The lowest P° level of three bosons on a centre of charge 5, from its neighbours in Z

Three identical spinless bosons of unit mass and charge −1 move around a fixed charge Z = 5. In the continuum and in atomic units, H = Σᵢ(pᵢ²/2 − 5/rᵢ) + Σᵢ<ⱼ 1/rᵢⱼ. The sector P° has L = 1 and odd parity, with multiplets at E₁ ≤ E₂ ≤ …. Separate calculations give lower bounds on E₁ for two other values of the attracting charge Z, and for each a trial state with kinetic energy at most T, ⟨Σ1/rᵢ⟩ at least A and repulsion at most B:
Z | E₁ ≥ | T | A | B
4 | −14.14656 | 14.14648 | 7.86486 | 3.16653
6 | −34.36971 | 34.36961 | 12.35933 | 5.41683
What do these prove about E₁ at Z = 5, with no new integrals?

Bounds are rounded outwards (lower ones down, upper ones up), with square roots rounded up and E₁/Z² down. Gaps come from the printed bounds.

E₁ is a minimum over states, so each row gives an upper bound T − 5A + B. Shrinking all lengths by s makes that s²T − s(5A − B), whose least value is −(5A − B)²/(4T).
From Z = 4: 5A − B = 36.15777, so E₁ ≤ −22.01129 as it stands, and E₁ ≤ −23.10441 at s ≈ 1.2780.
From Z = 6: 5A − B = 56.37982, so E₁ ≤ −22.01021 as it stands, and E₁ ≤ −23.12132 at s ≈ 0.8202.

Without repulsion the sector begins with 1s²2p at −28.125, so E₁ ≥ −(9/8)Z² ≥ −28.125. Gaps below are measured from −23.12132, relative to the 5.00368 between these two.

1. In lengths 1/Z, H/Z² has a unit attracting charge and a positive repulsion of strength 1/Z. So E₁/Z² can only rise as Z falls, and E₁ ≥ (5/6)² × (−34.36971) ≥ −23.86786, a gap of 15%.
2. A minimum of linear functions of Z is concave, and lies above its chords. As 5 = (1/2)·4 + (1/2)·6, E₁ ≥ (1/2)(−14.14656) + (1/2)(−34.36971) ≥ −24.25814, a gap of 23%. Even −(9/8)Z² alone would lose (9/8) × 1 × 1 = 1.13 to this chord, against the 1.14 lost here.
3. Likewise E₁/Z² is concave in 1/Z. As 1/5 = (2/5)/4 + (3/5)/6, E₁ ≥ 25[(2/5)(−0.88416000) + (3/5)(−0.95471417)] ≥ −23.16232, a gap of 0.82%.
4. By the dilation above, √(−E₁) is a maximum of the linear functions (ZA − B)/(2√T), so it's convex in Z. Then √(−E₁) ≤ (1/2) × 3.7611914 + (1/2) × 5.8625686, and E₁ ≥ −23.15419, a gap of 0.66%.
5. Its slope never exceeds the limit √(9/8), so Z = 4 alone gives √(−E₁) ≤ 3.7611914 + 1 × 1.0606602, and E₁ ≥ −23.25026, a gap of 2.6%.

Thus −23.15419 ≤ E₁ ≤ −23.12132, by step 4. Uncertified, an interpolation of separate variational energies at Z = 4, 6, 10 and 18 gives E₁ ≈ −23.13439, and step 4 with those energies as inputs gives −23.15409. So of the gap of 0.03287, about 0.01307 is in the borrowed trial state, 0.01970 in the chord and 0.00010 in the given lower bounds.